Density-matrix bounds for H₃POH⁺ as P–O–H1 bends, (6e, 6o)

The model geometry is Cs, with these bond lengths in Å: P–O 1.57; O–H1 0.97; P–H2 1.40; P–H3, P–H4 1.40. Angles: H2–P–O 105°, H3–P–O 113°, H1–O–P 123°. Dihedrals: H3–P–O–H1 61°, H2–P–O–H1 180°. From there the angle P–O–H1 is set to θ = 90°, 105°, 120°, 135°, 150°, 165° and 180°, the two arms turning rigidly. At each point H is the Coulomb Hamiltonian of 6 electrons in the 6 natural orbitals of a ¹A′ CASSCF/def2-SVP solution, with 10 inner orbitals (7 a′, 3 a″) kept full. This finite model is defined by its integrals in double precision, and its lower bounds say nothing about the continuum.

Orbitals at 120° (Cs labels; main atomic weights):
1 (a′): σ(P–O, O–H, P–H); O 2p 35%, P 3p 22%, H2 1s 19%
2 (a′): σ(P–O, O–H1); O 2p 66%, P 3p 15%
3 (a′): σ(O–H1, P–H2); O 2p 34%, H2 1s 26%, P 3p 22%
4 (a′): σ*(P–O, P–H2); P 3s 21%, P 3p 17%, H2 1s 11%, non-valence 22%
5 (a′): σ*(O–H1, P–H2); H1 1s 30%, H2 1s 20%, P 3p 17%, non-valence 10%
6 (a′): σ*(P–O, O–H, P–H); P 3p 31%, H1 1s 25%, H2 1s 19%, non-valence 10%

E(θ) is H's lowest singlet eigenvalue, in millihartree (mEh) from −417.500 hartree. The correlation energy will mean its depth below the restricted Hartree–Fock solution of H that is reached from Φ, the closed-shell determinant of these orbitals with most weight in that state. How do the lower bounds hold up along this path, and do MP2 or coupled cluster fall below them?

Energy bounds are rounded outwards (lower ones down, upper ones up), and MP2, CCSD and CCSD(T) energies towards E. The bounds' gaps, and the percentages that follow, come from the printed numbers.

⟨H⟩ is linear in the one- and two-electron density matrices (the moments), so its minimum under conditions that every state obeys is a lower bound, here certified in interval arithmetic. The minimizing moments are called the optimum. With annihilators a, occupations n = a†a and their total N, ⟨B†B⟩ ≥ 0 for any linear combination B of monomials aa (D), a†a† (Q) or a†a (G). For aaa (T1) or a†aa (T2), the three-electron terms cancel in ⟨B†B + BB†⟩ ≥ 0. The moments are spin-invariant, and obey the sum rules ⟨X(N − 6)⟩ = ⟨XS_z⟩ = 0 for X = 1 or a†a.

Full CI gives the trial state Ψ (¹A′), which is numerically exact, so the gaps below are the lower bounds' own slack.
θ | natural occupations | weight of Φ | correlation energy | E ≤
90° | 1.98 1.98 1.98 0.02 0.02 0.02 | 0.97 | 66.7 | −42.856
105° | 1.98 1.98 1.98 0.02 0.02 0.02 | 0.97 | 64.7 | −59.056
120° | 1.98 1.98 1.98 0.02 0.02 0.02 | 0.97 | 63.2 | −63.434
135° | 1.98 1.98 1.98 0.02 0.02 0.02 | 0.97 | 61.9 | −60.259
150° | 1.98 1.98 1.98 0.02 0.02 0.02 | 0.97 | 60.6 | −53.117
165° | 1.99 1.98 1.98 0.02 0.02 0.01 | 0.97 | 59.0 | −45.510
180° | 1.99 1.98 1.98 0.02 0.02 0.01 | 0.98 | 57.1 | −40.629

Lower bounds, with each gap as a share of the correlation energy:
θ | DQ | DQG | DQG+T1 | DQG+T1+T2
90° | −169.5 (190%) | −45.06 (3.3%) | −43.420 (0.85%) | −42.984 (0.19%)
105° | −177.7 (183%) | −61.14 (3.2%) | −59.554 (0.77%) | −59.160 (0.16%)
120° | −177.3 (180%) | −65.46 (3.2%) | −63.896 (0.73%) | −63.520 (0.14%)
135° | −171.0 (179%) | −62.210 (3.2%) | −60.696 (0.71%) | −60.333 (0.12%)
150° | −161.1 (178%) | −54.958 (3.0%) | −53.525 (0.67%) | −53.184 (0.11%)
165° | −150.3 (178%) | −47.194 (2.9%) | −45.882 (0.63%) | −45.575 (0.11%)
180° | −140.7 (175%) | −42.062 (2.5%) | −40.958 (0.58%) | −40.692 (0.11%)
mean seconds | 0.06 | 0.1 | 0.2 | 1.6

Next is the DQG optimum, uncertified. An eigenvalue is the least value of a condition's mean square over B with coefficients of norm 1 (– if above −10⁻⁵).
θ | DQG gap | largest difference from Ψ's occupations | T1 eigenvalue | T2 eigenvalue | gap closed by T1
90° | 2.204 | 0.0015 | −0.0024 | −0.0035 | 74%
105° | 2.084 | 0.0015 | −0.0022 | −0.0032 | 76%
120° | 2.026 | 0.0016 | −0.0021 | −0.0032 | 77%
135° | 1.951 | 0.0016 | −0.0022 | −0.0033 | 78%
150° | 1.841 | 0.0015 | −0.0023 | −0.0035 | 78%
165° | 1.684 | 0.0013 | −0.0024 | −0.0037 | 78%
180° | 1.433 | 0.0010 | −0.0023 | −0.0035 | 77%

At 90°, where the DQG gap is largest in mEh, Ψ has the leading weights |222000⟩ 0.969, |211110⟩ 0.0052, |202020⟩ 0.0047 (digits are occupations of that point's natural orbitals, in order). The DQG optimum violates T1, for example on orbitals 1 [σ(P–O, P–H2)], 2 [σ(P–O)], 3 [σ(O–H1)], 4 [σ*(O–H1, P–H2)], 5 [σ*(P–O)] and 6 [σ*(P–H2)]. Take B₁ = a₄↑a₂↑a₁↑, B₂ = a₅↑a₃↑a₁↑ and B₃ = a₆↑a₃↑a₁↑ (braces are anticommutators).
rounded mean of | Ψ | DQG
{B₁†, B₁} = n₁↑n₂↑n₄↑ + (1−n₁↑)(1−n₂↑)(1−n₄↑) = 1 − n₁↑ − n₂↑ − n₄↑ + n₁↑n₂↑ + n₁↑n₄↑ + n₂↑n₄↑ | 0.00687 | 0.00681
{B₂†, B₂} = n₁↑n₃↑n₅↑ + (1−n₁↑)(1−n₃↑)(1−n₅↑) | 0.00779 | 0.00661
{B₃†, B₃} = n₁↑n₃↑n₆↑ + (1−n₁↑)(1−n₃↑)(1−n₆↑) | 0.00102 | 0.00123
{B₁†, B₂} = [n₁↑ + (1−n₁↑)]a†₂↑a†₄↑a₅↑a₃↑ = a†₂↑a†₄↑a₅↑a₃↑ | 0.00625 | 0.00626
{B₁†, B₃} = [n₁↑ + (1−n₁↑)]a†₂↑a†₄↑a₆↑a₃↑ = a†₂↑a†₄↑a₆↑a₃↑ | 0.00015 | 0.00014
{B₂†, B₃} = [n₁↑n₃↑ − (1−n₁↑)(1−n₃↑)]a†₅↑a₆↑ = −(1 − n₁↑ − n₃↑)a†₅↑a₆↑ | 0.00141 | 0.00178
For B = B₁ − B₂ + B₃, the last column gives ⟨B†B + BB†⟩ = 0.00681 + 0.00661 + 0.00123 − 2×0.00626 + 2×0.00014 − 2×0.00178 = −0.00115, against 0.00066 in Ψ. Alone, this 3×3 block gives E ≥ −45.04, closing 0.9% of the gap.

That optimum also violates T2, for example on orbitals 2 [σ(P–O)], 3 [σ(O–H1)], 4 [σ*(O–H1, P–H2)] and 5 [σ*(P–O)]. Take B₁ = a†₂↓a₃↑a₂↑, B₂ = a†₅↓a₅↑a₂↑ and B₃ = a†₄↓a₅↑a₂↑.
rounded mean of | Ψ | DQG
{B₁†, B₁} = n₂↑(1−n₂↓)n₃↑ + (1−n₂↑)n₂↓(1−n₃↑) = n₂↓ − n₂↑n₂↓ + n₂↑n₃↑ − n₂↓n₃↑ | 0.00322 | 0.00282
{B₂†, B₂} = n₂↑n₅↑(1−n₅↓) + (1−n₂↑)(1−n₅↑)n₅↓ | 0.00187 | 0.00181
{B₃†, B₃} = n₂↑(1−n₄↓)n₅↑ + (1−n₂↑)n₄↓(1−n₅↑) | 0.00187 | 0.00075
{B₁†, B₂} = [n₂↑ + (1−n₂↑)]a†₃↑a†₅↓a₅↑a₂↓ = a†₃↑a†₅↓a₅↑a₂↓ | −0.00027 | −0.00014
{B₁†, B₃} = [n₂↑ + (1−n₂↑)]a†₃↑a†₄↓a₅↑a₂↓ = a†₃↑a†₄↓a₅↑a₂↓ | −0.00075 | −0.00136
{B₂†, B₃} = −[n₂↑n₅↑ − (1−n₂↑)(1−n₅↑)]a†₄↓a₅↓ = (1 − n₂↑ − n₅↑)a†₄↓a₅↓ | −0.00047 | −0.00102
For B = B₁ + B₂ + 2B₃, the last column gives ⟨B†B + BB†⟩ = 0.00282 + 0.00181 + 4×0.00075 − 2×0.00014 − 4×0.00136 − 4×0.00102 = −0.00217, against 0.00715 in Ψ. Alone, this 3×3 block gains next to nothing.

At 120°, Ψ has the leading weights |222000⟩ 0.971, |121011⟩ 0.0044, |202200⟩ 0.0030. The DQG optimum violates T1, for example on orbitals 1 [σ(P–O, O–H, P–H)], 2 [σ(P–O, O–H1)], 3 [σ(O–H1, P–H2)], 4 [σ*(P–O, P–H2)] and 5 [σ*(O–H1, P–H2)]. Take B₁ = a₄↑a₃↑a₁↑, B₂ = a₅↑a₃↑a₂↑ and B₃ = a₄↑a₂↑a₁↑.
rounded mean of | Ψ | DQG
{B₁†, B₁} = n₁↑n₃↑n₄↑ + (1−n₁↑)(1−n₃↑)(1−n₄↑) = 1 − n₁↑ − n₃↑ − n₄↑ + n₁↑n₃↑ + n₁↑n₄↑ + n₃↑n₄↑ | 0.00594 | 0.00476
{B₂†, B₂} = n₂↑n₃↑n₅↑ + (1−n₂↑)(1−n₃↑)(1−n₅↑) | 0.00286 | 0.00233
{B₃†, B₃} = n₁↑n₂↑n₄↑ + (1−n₁↑)(1−n₂↑)(1−n₄↑) | 0.00175 | 0.00081
{B₁†, B₂} = [n₃↑ + (1−n₃↑)]a†₁↑a†₄↑a₅↑a₂↑ = a†₁↑a†₄↑a₅↑a₂↑ | 0.00224 | 0.00246
{B₁†, B₃} = [n₁↑n₄↑ − (1−n₁↑)(1−n₄↑)]a†₃↑a₂↑ = −(1 − n₁↑ − n₄↑)a†₃↑a₂↑ | 0.00089 | 0.00120
{B₂†, B₃} = −[n₂↑ + (1−n₂↑)]a†₃↑a†₅↑a₄↑a₁↑ = −a†₃↑a†₅↑a₄↑a₁↑ | −0.00135 | −0.00060
For B = B₁ − 2B₂ − 2B₃, the last column gives ⟨B†B + BB†⟩ = 0.00476 + 4×0.00233 + 4×0.00081 − 4×0.00246 − 4×0.00120 − 8×0.00060 = −0.00212, against 0.00106 in Ψ. Alone, this 3×3 block gives E ≥ −65.44, closing 1.0% of the gap.

That optimum also violates T2, for example on orbitals 2 [σ(P–O, O–H1)], 4 [σ*(P–O, P–H2)], 5 [σ*(O–H1, P–H2)] and 6 [σ*(P–O, O–H, P–H)]. Take B₁ = a†₆↓a₅↑a₂↑, B₂ = a†₅↓a₅↑a₂↑, B₃ = a†₆↓a₄↑a₂↑ and B₄ = a†₅↓a₄↑a₂↑.
rounded mean of | Ψ | DQG
{B₁†, B₁} = n₂↑n₅↑(1−n₆↓) + (1−n₂↑)(1−n₅↑)n₆↓ = n₆↓ + n₂↑n₅↑ − n₂↑n₆↓ − n₅↑n₆↓ | 0.00621 | 0.00546
{B₂†, B₂} = n₂↑n₅↑(1−n₅↓) + (1−n₂↑)(1−n₅↑)n₅↓ | 0.00537 | 0.00471
{B₃†, B₃} = n₂↑n₄↑(1−n₆↓) + (1−n₂↑)(1−n₄↑)n₆↓ | 0.00317 | 0.00290
{B₄†, B₄} = n₂↑n₄↑(1−n₅↓) + (1−n₂↑)(1−n₄↑)n₅↓ | 0.00383 | 0.00266
{B₁†, B₂} = −[n₂↑n₅↑ − (1−n₂↑)(1−n₅↑)]a†₅↓a₆↓ = (1 − n₂↑ − n₅↑)a†₅↓a₆↓ | −0.00014 | 0.00059
{B₁†, B₃} = [n₂↑(1−n₆↓) − (1−n₂↑)n₆↓]a†₅↑a₄↑ = (n₂↑ − n₆↓)a†₅↑a₄↑ | −0.00295 | −0.00309
{B₁†, B₄} = −[n₂↑ + (1−n₂↑)]a†₅↑a†₅↓a₆↓a₄↑ = −a†₅↑a†₅↓a₆↓a₄↑ | 0.00153 | 0.00084
{B₂†, B₃} = −[n₂↑ + (1−n₂↑)]a†₅↑a†₆↓a₅↓a₄↑ = −a†₅↑a†₆↓a₅↓a₄↑ | 0.00149 | 0.00101
{B₂†, B₄} = [n₂↑(1−n₅↓) − (1−n₂↑)n₅↓]a†₅↑a₄↑ = (n₂↑ − n₅↓)a†₅↑a₄↑ | −0.00364 | −0.00290
{B₃†, B₄} = −[n₂↑n₄↑ − (1−n₂↑)(1−n₄↑)]a†₅↓a₆↓ = (1 − n₂↑ − n₄↑)a†₅↓a₆↓ | −0.00113 | −0.00007
For B = B₁ − B₂ + B₃ − B₄, the last column gives ⟨B†B + BB†⟩ = 0.00546 + 0.00471 + 0.00290 + 0.00266 − 2×0.00059 − 2×0.00309 − 2×0.00084 − 2×0.00101 − 2×0.00290 + 2×0.00007 = −0.00099, against 0.00190 in Ψ. Alone, this 4×4 block gives E ≥ −65.44, closing 1.0% of the gap.

At 180°, Ψ has the leading weights |222000⟩ 0.975, |220200⟩ 0.0046, |211110⟩ 0.0031. The DQG optimum violates T1, for example on orbitals 1 [σ(P–O, O–H1)], 2 [mixed] and 6 [σ*(P–O, O–H1)]. Take B₁ = a₆↑a₁↓a₁↑ and B₂ = a₆↑a₂↓a₁↑.
rounded mean of | Ψ | DQG
{B₁†, B₁} = n₁↑n₁↓n₆↑ + (1−n₁↑)(1−n₁↓)(1−n₆↑) = 1 − n₁↑ − n₁↓ − n₆↑ + n₁↑n₁↓ + n₁↑n₆↑ + n₁↓n₆↑ | 0.00147 | 0.00086
{B₂†, B₂} = n₁↑n₂↓n₆↑ + (1−n₁↑)(1−n₂↓)(1−n₆↑) | 0.00075 | 0.00016
{B₁†, B₂} = [n₁↑n₆↑ − (1−n₁↑)(1−n₆↑)]a†₁↓a₂↓ = −(1 − n₁↑ − n₆↑)a†₁↓a₂↓ | 0.00070 | 0.00081
In the last column the cross term's size exceeds the Cauchy–Schwarz limit √(0.00086×0.00016) = 0.00037. For B = B₁ − B₂, ⟨B†B + BB†⟩ = 0.00086 + 0.00016 − 2×0.00081 = −0.00060, against 0.00082 in Ψ. Alone, this 2×2 block, the better of two tried, gives E ≥ −42.051, closing 0.8% of the gap.

MP2, CCSD (iterated from the CISD amplitudes) and CCSD(T) are floating-point values for the same H, on the restricted Hartree–Fock solution that Φ relaxes to.
θ | HOMO–LUMO gap (hartree) | MP2 | CCSD | CCSD(T)
90° | 1.14 | −27.9 | −42.713 | −42.757
105° | 1.16 | −44.0 | −58.943 | −58.977
120° | 1.16 | −48.4 | −63.335 | −63.366
135° | 1.16 | −45.5 | −60.167 | −60.196
150° | 1.17 | −38.7 | −53.027 | −53.057
165° | 1.17 | −31.7 | −45.421 | −45.453
180° | 1.15 | −27.5 | −40.544 | −40.576
All the values shown lie above the upper bounds, and so above E.

One point's lower bound and another's upper bound enclose E(180°) − E(120°), which the trial energies put at 22.805.
conditions | at least | at most | width over that
DQG | −42.062 − (−63.434) = 21.372 | −40.629 − (−65.46) = 24.831 | 15%
DQG+T1 | −40.958 − (−63.434) = 22.476 | −40.629 − (−63.896) = 23.267 | 3.5%
DQG+T1+T2 | −40.692 − (−63.434) = 22.742 | −40.629 − (−63.520) = 22.891 | 0.65%
DQG proves that 120° is the lowest of these points in this orbital space, whereas DQ cannot rule out 90°, 105°, 135°, 150°, 165° or 180°.